Moment hierarchy for the spin-1 Heisenberg model on a bond-depleted simple cubic lattice, J = (0.4, −0.8, 1, 0.2)

Spins 1 sit on an infinite simple cubic lattice with 1/3 of its bonds removed. Its 3D cell has three sites (A1, A2, B), and A1(1,0,0) is A1 shifted by (1,0,0) cells. Each cell's six bonds form four symmetry classes:
class 1, J₁ = 0.4: A1–A1(1,0,0), A2–A2(1,0,0) (making chains)
class 2, J₂ = −0.8: A1–B(0,0,−1), A2–B (making three-site paths)
class 3, J₃ = 1: A1–A2(0,−1,0) (making dimers)
class 4, J₄ = 0.2: A1–A2 (making dimers)
H = Σ J Sᵢ·Sⱼ counts each bond once, with ħ = 1. Bound the ground-state energy per site, e.

Bounds and proved ranges are rounded outwards (lower ends down, upper ends up), and a tiny safety margin can shift even round values. Gaps and percentages come from the printed numbers.

Let c₁, c₂, c₃, c₄ be the means of ⟨S·S⟩ over each class. Then e = (4/15)c₁ − (8/15)c₂ + (1/3)c₃ + (1/15)c₄. Adding angular momenta shows −c₂ ≥ −1 on a bond, c₃ + c₄ ≥ −3 on a two-arm star (A1, A2, A2(0,−1,0)) and c₁ + c₃ ≥ −3 on a two-arm star (A1, A1(1,0,0), A2(0,−1,0)). Multiplying by 8/15, 1/15 and 4/15 and summing gives e ≥ −1.5334.

Any state bounds e from above. These repeat a unit along the given cell vectors, perhaps with commuting or disjoint gates on top, so that interval arithmetic can evaluate them on the infinite lattice.
optimized unit | repeated by | e ≤
six unentangled spins | (2,0,0) (1,0,−1) (0,1,0) | −1.2 + 10⁻⁶
six spins with 12 commuting gates exp(−iθSᶻSᶻ), one a bond, in local axes | (2,0,0) (1,0,−1) (0,1,0) | −1.2903
two 9-site clusters | (2,1,0) (1,0,1) (1,−2,−1) | −1.2912
one 10-site and one 8-site cluster joined by four 3-site and three 2-site gates | (2,−1,0) (1,1,1) (1,1,−1) | −1.3024

The matrix ⟨P†Q⟩ over any list of operators is positive semidefinite in every state. A ground state averaged over symmetries keeps its energy, so entries can be equated under translations and 4 point operations, and many vanish or coincide by spin symmetries and time reversal. Optimizing over the remaining entries, or moments, is a semidefinite program, whose dual certificate is verified in interval arithmetic. Lists are centred on A1 and B, with 1 included, and reach is the sum of an operator's sites' distances from the centre, in bonds. For example, with A1, A1(1,0,0), B(0,0,−1) as sites 0 to 2, the matrix's real part, summed over components, includes
P \ Q | S₀ | S₁ | S₂ | iS₀×S₁ | iS₀×S₂
S₀ | 2 | c₁ | c₂ | −c₁ | −c₂
S₁ | c₁ | 2 | ⟨S₁·S₂⟩ | c₁ | 0
S₂ | c₂ | ⟨S₁·S₂⟩ | 2 | 0 | c₂
iS₀×S₁ | −c₁ | c₁ | 0 | 4 − c₁ − ⟨(S₀·S₁)²⟩ | 2⟨S₁·S₂⟩ − Re⟨(S₀·S₁)(S₀·S₂)⟩
iS₀×S₂ | −c₂ | 0 | c₂ | 2⟨S₁·S₂⟩ − Re⟨(S₀·S₁)(S₀·S₂)⟩ | 4 − c₂ − ⟨(S₀·S₂)²⟩

rung | operators added (how many at each centre) | moments | e ≥ | relative gap to −1.3024 | uncertified c₁, c₂, c₃, c₄ | seconds
1 | Sᵢ to reach 1 (6+3) | 12 | −2.4001 | 84% | −2.00, 2.00, −2.00, −2.00 | <0.1
2 | Sᵢ to reach 3 (45+33) | 155 | −2.4001 | 84% | −2.00, 2.00, −2.00, −2.00 | <0.1
3 | Sᵢ·Sⱼ on bonds to reach 3 (22+10) | 243 | −2.4001 | 84% | −2.00, 2.00, −2.00, −2.00 | <0.1
4 | Sᵢ×Sⱼ on bonds to reach 3 (22+10) | 389 | −1.3601 | 4.4% | −1.10, 0.97, −1.45, −0.97 | 0.2
5 | rank-2 SᵢSⱼ on bonds to reach 3 (22+10) | 389 | −1.3601 | 4.4% | −1.10, 0.97, −1.45, −0.97 | 0.2
6 | products of spins two steps apart to reach 2 (69+27) | 1029 | −1.3336 | 2.4% | −1.06, 0.96, −1.43, −0.93 | 0.9
7 | three-spin products to reach 2 (40+4) | 1293 | −1.3294 | 2.1% | −1.06, 0.96, −1.42, −0.93 | 2
8 | Sᵢ to reach 4 (90+73); Sᵢ·Sⱼ on bonds to reach 5 (58+42); Sᵢ×Sⱼ on bonds to reach 5 (58+42); rank-2 SᵢSⱼ on bonds to reach 5 (58+42) | 3711 | −1.3229 | 1.6% | −1.06, 0.95, −1.41, −0.92 | 18
Rank 2 is the symmetric traceless part of the tensor product, and pairs two steps apart get all three products. Three-spin products live on connected triples, as Sᵢ(Sⱼ·Sₖ) and Sᵢ·(Sⱼ×Sₖ). The levels of a bond require −c₂ ≥ −1, but rungs 1, 2 and 3 have −2.00, −2.00 and −2.00. Rung 4 has −0.97.

Starting from rung 7's −1.3294, each group of operators is either dropped or extended by one shell, and the extensions' gains were used to choose rung 8:
operators | e ≥ if dropped | next reach (how many) | moments | e ≥ if extended
Sᵢ | −1.3658 | 4 (90+73) | 2234 | −1.3251
Sᵢ·Sⱼ on bonds | −1.3331 | 5 (58+42) | 1788 | −1.3292
Sᵢ×Sⱼ on bonds | −1.3591 | 5 (58+42) | 2275 | −1.3253
rank-2 SᵢSⱼ on bonds | −1.3294 | 5 (58+42) | 2770 | −1.3294
products of spins two steps apart | −1.3409 | not run | – | –
three-spin products | −1.3336 | 3 (108+36) | 2550 | −1.3277
Dropping Sᵢ costs most, 0.0364 or 135% of that rung's gap. Of the extensions that were run, that of Sᵢ gains most, 0.0043 or 16% of that rung's gap.

Rung 8 raises the −1.5334 worked out above to −1.3229, with a separate certificate that isn't printed. So −1.3229 ≤ e ≤ −1.3024, which is 0.1024 to 0.1229 below the unentangled state's −1.2. Quantum Monte Carlo on 960 sites at temperature 1/20 gives an uncertified −1.3095 ± 0.0003, 65% of the way from the lower bound to the upper. Minimizing and maximizing a mean under rung 7 and e ≤ −1.3024 bounds it too.
symmetry-averaged mean | rung 8, uncertified | best trial state | proved range
c₁ | −1.057 | −1.049 | −1.224 to −0.826
c₂ | 0.953 | 0.943 | 0.865 to 0.996
c₃ | −1.414 | −1.389 | not run
c₄ | −0.921 | −0.847 | −1.221 to −0.399
S·S on A1–B (2 steps) | −0.942 | not run | −1.206 to −0.327
S·S on A1–A1(0,1,0) (2 steps) | 0.850 | not run | 0.313 to 0.989
S·S on A1–B(0,−1,−1) (3 steps) | 0.924 | not run | ≥ 0.232
S·S on A1–B(1,0,0) (3 steps) | 0.929 | not run | not run
S·S on A1–A2(0,−1,−1) (4 steps) | 0.850 | not run | not run

At other values of J₁, rung 7 and a state with commuting gates, its repeating unit and angles chosen afresh for each row, give these bounds, beside the rung's uncertified means:
J₁ | e ≥ | e ≤ | relative gap | c₁ | c₂ | c₃ | c₄ | S·S on A1–B
−0.2 | −1.1888 | −1.1523 | 3.2% | 0.83 | 0.95 | −1.53 | −0.92 | −0.94
0 | −1.0952 | −1.0377 | 5.5% | 0.00 | 0.93 | −1.63 | −0.83 | −0.88
0.2 | −1.1956 | −1.1572 | 3.3% | −0.93 | 0.95 | −1.51 | −0.91 | −0.94
0.6 | −1.4764 | −1.4329 | 3.0% | −1.14 | 0.96 | −1.35 | −0.93 | −0.96
0.8 | −1.6315 | −1.5821 | 3.1% | −1.19 | 0.96 | −1.29 | −0.91 | −0.96
1.2 | −1.9567 | −1.8931 | 3.4% | −1.25 | 0.94 | −1.19 | −0.87 | −0.94